Bounds on the magnetization of the extended Hubbard model on the diamond chain at n = 1/2

Spin-½ electrons move on an infinite one-dimensional lattice with sites A, B and C in each cell. Each cell's bonds, with the far end's cell offset in brackets, are A–B, A–C, B–A(1), C–A(1). Coordination numbers are 4 for A, and 2 for B and C.

  H = Σ_bonds [−t T_ij + V n_i n_j] + Σ_sites U d_i,

with T_ij = Σ_σ (c†_iσ c_jσ + h.c.), n_i = n_i↑ + n_i↓ and d_i = n_i↑ n_i↓. Here t = 1, V = 1 and U = 4. There are n = 1/2 electrons per site, or 3/2 per cell. Let m be twice the total Sᶻ per site, and e(m) the lowest energy per site at that m. How large can m be in a ground state, with and without a field term −b m?

Bounds are rounded outwards (lower ones down, upper ones up), the lines' intercepts down and trial values Φ up. Percentages come from the printed numbers, and the percentage of saturation is rounded up.

Lower bounds come from Anderson's argument. In a symmetry-averaged state equivalent terms have equal means, so one cell of H − μ Σ n_i − 2bSᶻ has the same mean as any cluster operator h with the same total coefficient for each type of term. That mean is at least the lowest level of h over all particle numbers. The equivalent sites are B ~ C. The coefficients are optimized on the sites A0 B0 C0 A1, and then on A0 B0 C0 A1 B1 C1 A2 B2, in 9 s a point. Sites are named by position, so B1 is site B of cell 1. Upper bounds are from matrix-product states of bond dimension up to 56. The gap between the two is given relative to the energy 1.005 that the lowest trial state gains over uncorrelated sites, filled at random so as to minimize just the on-site terms. These have energy 0.333.

At m = 1/18, with sites numbered from 1 as listed, the coefficients on four sites, at μ = −0.07 and b = 0.82, round to
  h = −4(T_12 + T_13 + T_24 + T_34)/4 + 4(d_1 + d_4)/2 + 8(d_2 + d_3)/2 + 4(n_1 n_2 + n_1 n_3 + n_2 n_4 + n_3 n_4)/4 + 0.07(n_1 + n_4)/2 + 0.14(n_2 + n_3)/2 − 1.64(Sᶻ_1 + Sᶻ_4)/2 − 3.28(Sᶻ_2 + Sᶻ_3)/2.
With 0, 1, 2, … electrons the lowest levels are about 0.00, −2.57, −2.934, −1.85, 0.26, 4.09, 9.72, 18.41, 28.42. The proved minimum gives e ≥ [−2.9342 − 0.07 × 1.5 + 0.82 × 1/6]/3 ≥ −0.968.

At m = 7/18, the coefficients on four sites, at μ = −0.499 and b = 0.912, round to
  h = −4(T_12 + T_13 + T_24 + T_34)/4 + 4(d_1 + d_4)/2 + 8(d_2 + d_3)/2 + 4(n_1 n_2 + n_1 n_3 + n_2 n_4 + n_3 n_4)/4 + 0.499(n_1 + n_4)/2 + 0.998(n_2 + n_3)/2 − 1.824(Sᶻ_1 + Sᶻ_4)/2 − 3.648(Sᶻ_2 + Sᶻ_3)/2.
The levels are about 0.00, −2.312, −2.312, −1.04, 1.36, 5.43, 11.30, 20.52, 30.99. The proved minimum gives e ≥ [−2.3125 − 0.499 × 1.5 + 0.912 × 7/6]/3 ≥ −0.666.

The table's other lower bounds, including all those on 8 sites, come from separate certificates that are not shown. Unless stated otherwise, what follows uses the better lower bound in each row. Full polarization is m = 1/2. Each certificate holds at every m, as a line of slope b below e(m).
m | lower bound, 4 sites | lower bound, 8 sites | upper bound | gap | the better bound's line
0 | −1.006 | −0.741 | −0.672 | 6.9% | −0.741
1/18 | −0.968 | −0.731 | −0.665 | 6.6% | −0.751 + 0.359m
1/6 | −0.869 | −0.679 | −0.609 | 7.0% | −0.763 + 0.501m
5/18 | −0.767 | −0.619 | −0.556 | 6.3% | −0.783 + 0.589m
1/3 | −0.717 | −0.585 | −0.528 | 5.7% | −0.807 + 0.665m
7/18 | −0.666 | −0.542 | −0.487 | 5.5% | −0.857 + 0.808m
1/2 | −0.565 | −0.450 | −0.398 | 5.2% | –
At full polarization any large enough b will do, so no line is listed.

Without a field, no line may lie above a trial energy at the ground state's m. Here the state with m = 0 reaches −0.672, so m ≤ (−0.672 + 0.763)/0.501 ≤ 0.19. That is 38% of saturation at most. By convexity and spin reversal e(0) is the minimum, so full polarization costs at least −0.450 + 0.672 = 0.222 and at most −0.398 + 0.741 = 0.343 per site. To beat the state with m = 1/18, saturation needs b ≥ (−0.450 + 0.665)/(4/9) ≥ 0.483.

In a field, m minimizes e − bm. A line a + sm and a trial value Φ of e − bm then require a + (s − b)m ≤ Φ.
  At b = 0.2 the state with m = 1/18 reaches −0.676, so m ≤ (−0.676 + 0.783)/(0.589 − 0.2) ≤ 0.28.
  At b = 0.3 the state with m = 1/18 reaches −0.681, so m ≤ (−0.681 + 0.807)/(0.665 − 0.3) ≤ 0.35.
  At b = 0.5 or 0.6 the table's lines give no useful limit on m.

Convexity also brackets the field that holds a given m between chords (lower limits under 0.01 are left out):
  m = 1/18: b ≤ (−0.528 + 0.731)/(5/18) ≤ 0.74
  m = 1/6: b ≤ (−0.398 + 0.679)/(1/3) ≤ 0.85
  m = 5/18: b ≥ (−0.619 + 0.665)/(2/9) ≥ 0.20 and b ≤ (−0.398 + 0.619)/(2/9) ≤ 1.00
  m = 1/3: b ≥ (−0.585 + 0.665)/(5/18) ≥ 0.28 and b ≤ (−0.398 + 0.585)/(1/6) ≤ 1.13
  m = 7/18: b ≥ (−0.542 + 0.665)/(1/3) ≥ 0.36 and b ≤ (−0.398 + 0.542)/(1/9) ≤ 1.30